Anticommutation bounds for the Kitaev model in a field on a trivalent cage of 6 quadrilaterals and 3 hexagons

With Pauli matrices X, Y, Z on 14 sites, H is the sum of
−XᵢXⱼ on i–j = 1–2, 3–12, 4–13, 5–14, 6–7, 8–9, 10–11
−2YᵢYⱼ on i–j = 1–8, 2–7, 3–4, 5–6, 9–10, 11–12, 13–14
−ZᵢZⱼ on i–j = 1–10, 2–3, 4–5, 6–9, 7–8, 11–14, 12–13
−2Zᵢ on every site
Bound its lowest eigenvalue E₀.

Bounds, including those on the stars' eigenvalues, are rounded outwards (lower ones down, upper ones up). Percentages come from the printed bounds.

The 35 terms alone give E₀ ≥ −14×1 − 21×2 = −56. If strings P anticommute in pairs, (Σ cP)² = Σ c². Split H into such groups, and add up their minima:
  −X₁X₂ − 2Y₂Y₇ − 2Z₂ ≥ −3
  −X₃X₁₂ − 2Y₁₁Y₁₂ − 2Z₁₂ ≥ −3
  −X₄X₁₃ − 2Y₃Y₄ − 2Z₄ ≥ −3
  −X₅X₁₄ − 2Y₁₃Y₁₄ − 2Z₁₄ ≥ −3
  −X₆X₇ − 2Y₅Y₆ − 2Z₆ ≥ −3
  −X₈X₉ − 2Y₁Y₈ − 2Z₈ ≥ −3
  −X₁₀X₁₁ − 2Y₉Y₁₀ − 2Z₁₀ ≥ −3
  the 14 terms left, one by one, ≥ −21
So E₀ ≥ −7×3 − 7×1 − 7×2 ≥ −42.000.

Halving some terms between two groups does better:
  −0.5X₁X₂ − Y₁Y₈ − 2Z₁ ≥ −√5.25
  −0.5X₁X₂ − Y₂Y₇ − 2Z₂ ≥ −√5.25
  −0.5X₃X₁₂ − Y₃Y₄ − 2Z₃ ≥ −√5.25
  −0.5X₃X₁₂ − Y₁₁Y₁₂ − 2Z₁₂ ≥ −√5.25
  −0.5X₄X₁₃ − Y₃Y₄ − 2Z₄ ≥ −√5.25
  −0.5X₄X₁₃ − Y₁₃Y₁₄ − 2Z₁₃ ≥ −√5.25
  −0.5X₅X₁₄ − Y₅Y₆ − 2Z₅ ≥ −√5.25
  −0.5X₅X₁₄ − Y₁₃Y₁₄ − 2Z₁₄ ≥ −√5.25
  −0.5X₆X₇ − Y₂Y₇ − 2Z₇ ≥ −√5.25
  −0.5X₆X₇ − Y₅Y₆ − 2Z₆ ≥ −√5.25
  −0.5X₈X₉ − Y₁Y₈ − 2Z₈ ≥ −√5.25
  −0.5X₈X₉ − Y₉Y₁₀ − 2Z₉ ≥ −√5.25
  −0.5X₁₀X₁₁ − Y₉Y₁₀ − 2Z₁₀ ≥ −√5.25
  −0.5X₁₀X₁₁ − Y₁₁Y₁₂ − 2Z₁₁ ≥ −√5.25
  the 7 terms left, one by one, ≥ −7
So E₀ ≥ −14×√5.25 − 7×1 ≥ −39.079.

Or split H into stars, each with the field on a site and half of each of its bonds. Their lowest eigenvalues are at least −2.739 for {1…14}, so E₀ ≥ −38.346.

From above, take a stabilizer state with Z₁ = Z₂ = Z₃ = Z₄ = Z₅ = Z₆ = Z₇ = Z₈ = Z₉ = Z₁₀ = Z₁₁ = Z₁₂ = Z₁₃ = Z₁₄ = +1. Then Z₁Z₁₀ = Z₁·Z₁₀ = +1, Z₂Z₃ = Z₂·Z₃ = +1, Z₄Z₅ = Z₄·Z₅ = +1, Z₆Z₉ = Z₆·Z₉ = +1, Z₇Z₈ = Z₇·Z₈ = +1, Z₁₁Z₁₄ = Z₁₁·Z₁₄ = +1 and Z₁₂Z₁₃ = Z₁₂·Z₁₃ = +1. The other 14 terms average 0, as each anticommutes with one of these (X₁X₂ with Z₁, X₃X₁₂ with Z₃, X₄X₁₃ with Z₄, X₅X₁₄ with Z₅, X₆X₇ with Z₆, X₈X₉ with Z₈, X₁₀X₁₁ with Z₁₀, Y₁Y₈ with Z₁, …). So E₀ ≤ −14×2 − 7×1 = −35.

A Lanczos vector on 16,384 states certifies E₀ ≤ −37.82895. Relative to that upper bound, the groups are 3.3% off, the stars 1.4% and the stabilizer state 7.5%. A moment bound minimizes ⟨H⟩ requiring only ⟨O†O⟩ ≥ 0, for O in the span of 1 and:
  the 42 single Paulis (287 moments after symmetry): E₀ ≥ −39.174, 3.6% off
  the 35 terms, knowing only which anticommute (Lovász): E₀ ≥ −38.341, 1.4% off
  the terms, with their true products (539 moments, 0.1 s): E₀ ≥ −37.925, 0.25% off

Uncertified means of each type of term:
term | Lovász | last relaxation | a ground state
XX | 0.183 | 0.163 | 0.152
YY | 0.365 | 0.326 | 0.316
ZZ | 0.913 | 0.886 | 0.877
Z | 0.913 | 0.929 | 0.936